A one-dimensional mixture of three Bose gases with contact repulsion

Spinless particles fill an infinite line, with ħ = 1, total density 1 and pair potentials λc δ(x − x′). We bound the ground-state energy per particle, E, at λ = 0.05, 0.2, 0.5 and 2.

Species | Density | Mass | c with A | c with B | c with C
A (boson) | 0.2 | 1 | 5 | 3 | 2
B (boson) | 0.7 | 0.5 | 3 | 4 | 1
C (boson) | 0.1 | 1 | 2 | 1 | 6

Bounds on E and e(γ) are rounded outwards (lower ones down, upper ones up). Gaps come from the printed numbers.

A Lieb–Liniger gas of density n, inverse mass μ and coupling g has the energy density μn³e(γ)/2, with γ = g/(μn). Here e rises from γ at weak coupling to π²/3, and is enclosed from its integral equation, at the unrounded γ. The lowest state of any symmetry is bosonic, so this is a lower bound for any set of species that share μ and g. Split H into such pieces, where the μ's of those that hold a species add to at most its 1/mass, and the g's of those that hold a pair to at most its λc. The pieces' energies add to a lower bound.

λ | Piece | n | μ | g | γ | e(γ) ≥ | Energy
0.05 | ABC | 1 | 0.31 | 0.05 | 0.161 | 0.13548 | 0.020999
0.05 | AB | 0.9 | 0.58 | 0.1 | 0.192 | 0.15835 | 0.033477
0.05 | AC | 0.3 | 0.077 | 0.05 | 2.16 | 1.1060 | 0.001150
0.05 | A | 0.2 | 0.033 | 0.05 | 7.58 | 2.1043 | 0.000278
0.05 | B | 0.7 | 1.11 | 0.05 | 0.0644 | 0.057690 | 0.010982
0.05 | C | 0.1 | 0.613 | 0.2 | 3.26 | 1.4187 | 0.000435
So E ≥ 0.06732.
0.2 | ABC | 1 | 0.35 | 0.2 | 0.571 | 0.4090 | 0.07158
0.2 | AB | 0.9 | 0.61 | 0.4 | 0.729 | 0.4985 | 0.11084
0.2 | AC | 0.3 | 0.032 | 0.2 | 20.8 | 2.743 | 0.00118
0.2 | A | 0.2 | 0.008 | 0.2 | 125 | 3.187 | 0.00010
0.2 | B | 0.7 | 1.04 | 0.2 | 0.275 | 0.2184 | 0.03895
0.2 | C | 0.1 | 0.618 | 0.8 | 12.9 | 2.483 | 0.00077
So E ≥ 0.2234.
0.5 | ABC | 1 | 0.37 | 0.5 | 1.35 | 0.8000 | 0.1480
0.5 | AB | 0.9 | 0.629 | 1 | 1.77 | 0.9662 | 0.2215
0.5 | A | 0.2 | 0.001 | 1 | 5000 | 3.287 | 0.00001
0.5 | B | 0.7 | 1.001 | 0.5 | 0.714 | 0.4902 | 0.0842
0.5 | C | 0.1 | 0.63 | 2.5 | 39.7 | 2.982 | 0.0009
So E ≥ 0.454. Unused coupling: AC 0.5.
2 | ABC | 1 | 0.46 | 2 | 4.35 | 1.653 | 0.3802
2 | AB | 0.9 | 0.54 | 3.2 | 6.58 | 1.993 | 0.3923
2 | B | 0.7 | 1 | 2.8 | 4.00 | 1.584 | 0.2717
2 | C | 0.1 | 0.54 | 10 | 185 | 3.219 | 0.0009
So E ≥ 1.045. Unused coupling: AA 4.8, AB 0.8, AC 2.

From above, a group of species shares one Lieb–Liniger wavefunction, with μ averaged over its particles and g over its pairs. Groups that overlap are independent, and add the mean field λc n n′ for each two of their species. Separate domains divide the line; n is then the density inside one, and its energy is weighted by its share.

λ | Group | Domain (share) | n | μ | g | γ | e(γ) ≤ | Energy
0.05 | AB | 1 (1) | 0.9 | 16/9 | 5/27 | 0.116 | 0.099898 | 0.064734
0.05 | C | 1 (1) | 0.1 | 1 | 0.3 | 3.00 | 1.3522 | 0.000676
Mean field adds 0.005500, so E ≤ 0.07091.
0.2 | AB | 1 (1) | 0.9 | 16/9 | 20/27 | 0.463 | 0.3431 | 0.22233
0.2 | C | 1 (1) | 0.1 | 1 | 1.2 | 12.0 | 2.435 | 0.00122
Mean field adds 0.02200, so E ≤ 0.2456.
0.5 | AB | 1 (1) | 0.9 | 16/9 | 50/27 | 1.16 | 0.7140 | 0.4627
0.5 | C | 1 (1) | 0.1 | 1 | 3 | 30.0 | 2.894 | 0.0014
Mean field adds 0.0550, so E ≤ 0.520.
2 | A | 1 (0.2) | 1 | 1 | 10 | 10.0 | 2.311 | 0.2311
2 | B | 2 (0.8) | 0.875 | 2 | 8 | 4.57 | 1.695 | 0.9084
2 | C | 2 (0.8) | 0.125 | 1 | 12 | 96.0 | 3.158 | 0.0025
Mean field adds 0.1750, so E ≤ 1.317.

Method | λ = 0.05 | λ = 0.2 | λ = 0.5 | λ = 2
E ≥, pieces of one species (0.03 s per λ) | 0.04529 | 0.1485 | 0.296 | 0.658
E ≥, pieces of up to two species (0.06 s) | 0.06662 | 0.2206 | 0.451 | 1.041
E ≥, pieces of up to three species (0.07 s) | 0.06732 | 0.2234 | 0.454 | 1.045
E ≤, all independent | 0.07180 | 0.2546 | 0.562 | 1.719
E ≤, one group | 0.07171 | 0.2497 | 0.529 | 1.322
E ≤, all apart | 0.09262 | 0.3119 | 0.636 | 1.460
E ≤, best grouping | 0.07091 | 0.2456 | 0.520 | 1.317
best gap/upper bound | 5.1% | 9.0% | 13% | 21%